The third gap of the optical superlattice 3 cos 2x + 8 cos 4x − 4 cos 8x

An atom on the infinite line has H = −d²/dx² + V with V = 3 cos 2x + 8 cos 4x − 4 cos 8x, of period π, in recoil units. Bound the gap between bands 3 and 4.

Bounds are rounded outwards (lower ones down, upper ones up). Percentages, and bounds on the gap for this V, come from the printed numbers.

V is even, so by Floquet theory gap n lies between the levels aₙ and bₙ that grow out of cos nx and sin nx. Here they are a₃ and b₃, of antiperiod π. Subdividing the period proves V ≥ v = −12.1, against −15 from the amplitudes alone.

a₃ is the second level among cos x, cos 3x, cos 5x, …, where
V cos x = 1.5 cos x + 5.5 cos 3x + 4 cos 5x − 2 cos 7x − 2 cos 9x
V cos 3x = 5.5 cos x − 0.5 cos 5x + 4 cos 7x − 2 cos 11x
V cos 5x = 4 cos x − 0.5 cos 3x + 1.5 cos 7x + 4 cos 9x − 2 cos 13x
V cos 7x = −2 cos x + 4 cos 3x + 1.5 cos 5x + 1.5 cos 9x + 4 cos 11x − 2 cos 15x
Twice the mean of f(H − E)g, for f and g up to cos 7x, is the matrix

  [2.5 − E, 5.5, 4, −2]
  [5.5, 9 − E, −0.5, 4]
  [4, −0.5, 25 − E, 1.5]
  [−2, 4, 1.5, 49 − E]

At E = 11.82 its pivots in Gaussian elimination (exact in sign) are −9.32, 0.426, 6.77 and −1.24. As two are negative, min–max gives a₃ < 11.82. On the omitted waves H − E ≥ q² + v − E, where q ≥ 9 is the wave number. So the Schur complement is at least the matrix minus Σ uuᵀ/(q² + v − E), with u each wave's column of couplings. For the lower bound take E = 11.73:

omitted | u | denominator
cos 9x | (−2, 0, 4, 1.5) | 81 − 12.1 − 11.73 = 57.17
cos 11x | (0, −2, 0, 4) | 121 − 12.1 − 11.73 = 97.17
cos 13x | (0, 0, −2, 0) | 169 − 12.1 − 11.73 = 145.17
cos 15x | (0, 0, 0, −2) | 225 − 12.1 − 11.73 = 201.17

The entries that change are
(1, 1): −9.23 − 4/57.17 ≈ −9.29997
(1, 3): 4 + 8/57.17 ≈ 4.13993
(1, 4): −2 + 3/57.17 ≈ −1.94752
(2, 2): −2.73 − 4/97.17 ≈ −2.77116
(2, 4): 4 + 8/97.17 ≈ 4.08233
(3, 3): 13.27 − 16/57.17 − 4/145.17 ≈ 12.96258
(3, 4): 1.5 − 6/57.17 ≈ 1.39505
(4, 4): 37.27 − 2.25/57.17 − 16/97.17 − 4/201.17 ≈ 37.04610

The pivots become −9.30, 0.482, 6.92 and 1.08. As only one is negative, a₃ ≥ 11.73.

b₃ is the second level among sin x, sin 3x, sin 5x, …, where
V sin x = −1.5 sin x − 2.5 sin 3x + 4 sin 5x + 2 sin 7x − 2 sin 9x
V sin 3x = −2.5 sin x + 3.5 sin 5x + 4 sin 7x − 2 sin 11x
V sin 5x = 4 sin x + 3.5 sin 3x + 1.5 sin 7x + 4 sin 9x − 2 sin 13x
V sin 7x = 2 sin x + 4 sin 3x + 1.5 sin 5x + 1.5 sin 9x + 4 sin 11x − 2 sin 15x
Up to sin 7x the matrix is

  [−0.5 − E, −2.5, 4, 2]
  [−2.5, 9 − E, 3.5, 4]
  [4, 3.5, 25 − E, 1.5]
  [2, 4, 1.5, 49 − E]

At E = 9.07 its pivots are −9.57, 0.583, 7.26 and −1.24. As two are negative, b₃ < 9.07. For the lower bound take E = 9.01:

omitted | u | denominator
sin 9x | (−2, 0, 4, 1.5) | 81 − 12.1 − 9.01 = 59.89
sin 11x | (0, −2, 0, 4) | 121 − 12.1 − 9.01 = 99.89
sin 13x | (0, 0, −2, 0) | 169 − 12.1 − 9.01 = 147.89
sin 15x | (0, 0, 0, −2) | 225 − 12.1 − 9.01 = 203.89

The entries that change are
(1, 1): −9.51 − 4/59.89 ≈ −9.57679
(1, 3): 4 + 8/59.89 ≈ 4.13358
(1, 4): 2 + 3/59.89 ≈ 2.05009
(2, 2): −0.01 − 4/99.89 ≈ −0.05004
(2, 4): 4 + 8/99.89 ≈ 4.08009
(3, 3): 15.99 − 16/59.89 − 4/147.89 ≈ 15.69580
(3, 4): 1.5 − 6/59.89 ≈ 1.39982
(4, 4): 39.99 − 2.25/59.89 − 16/99.89 − 4/203.89 ≈ 39.77264

The pivots become −9.58, 0.603, 7.75 and 0.916. As only one is negative, b₃ ≥ 9.01.

So 2.66 ≤ a₃ − b₃ ≤ 2.81. With other numbers of waves in each sector:

waves | b₃ | a₃ | uncertainty/gap | time
2 | [8.4, 9.7] | [10.9, 12.2] | 95% | 2 ms
3 | [8.93, 9.29] | [11.67, 11.97] | 24% | 2 ms
4 | [9.015, 9.064] | [11.734, 11.816] | 4.8% | 2 ms
5 | [9.015, 9.064] | [11.742, 11.784] | 3.3% | 2 ms
6 | [9.02027, 9.02102] | [11.74693, 11.74792] | 0.064% | 2 ms
7 | [9.02031, 9.02058] | [11.74699, 11.74721] | 0.018% | 2 ms
8 | [9.0203315, 9.0203373] | [11.747004, 11.747021] | 0.00084% | 2 ms

The gap therefore lies in [2.7266667, 2.7266895].

Perturbatively, a₃ − b₃ is about twice the amplitude for scattering from wave number −3 to 3. Keeping only forward steps:
−3 → −1 → 1 → 3: 1.5×1.5×1.5/(8×8) ≈ 0.0527
−3 → −1 → 3: 1.5×4/8 ≈ 0.750
−3 → 1 → 3: 4×1.5/8 ≈ 0.750
Twice their sum is about 3.11, which is 1.14 times the true value.

Changing one amplitude:

amplitude of cos 8x | a₃ − b₃
4 | [1.06, 1.07]
0 | [1.87, 1.88]
−2 | [2.30, 2.31]
−4 | [2.72, 2.73]
−8 | [3.51, 3.52]
−12 | [4.14, 4.15]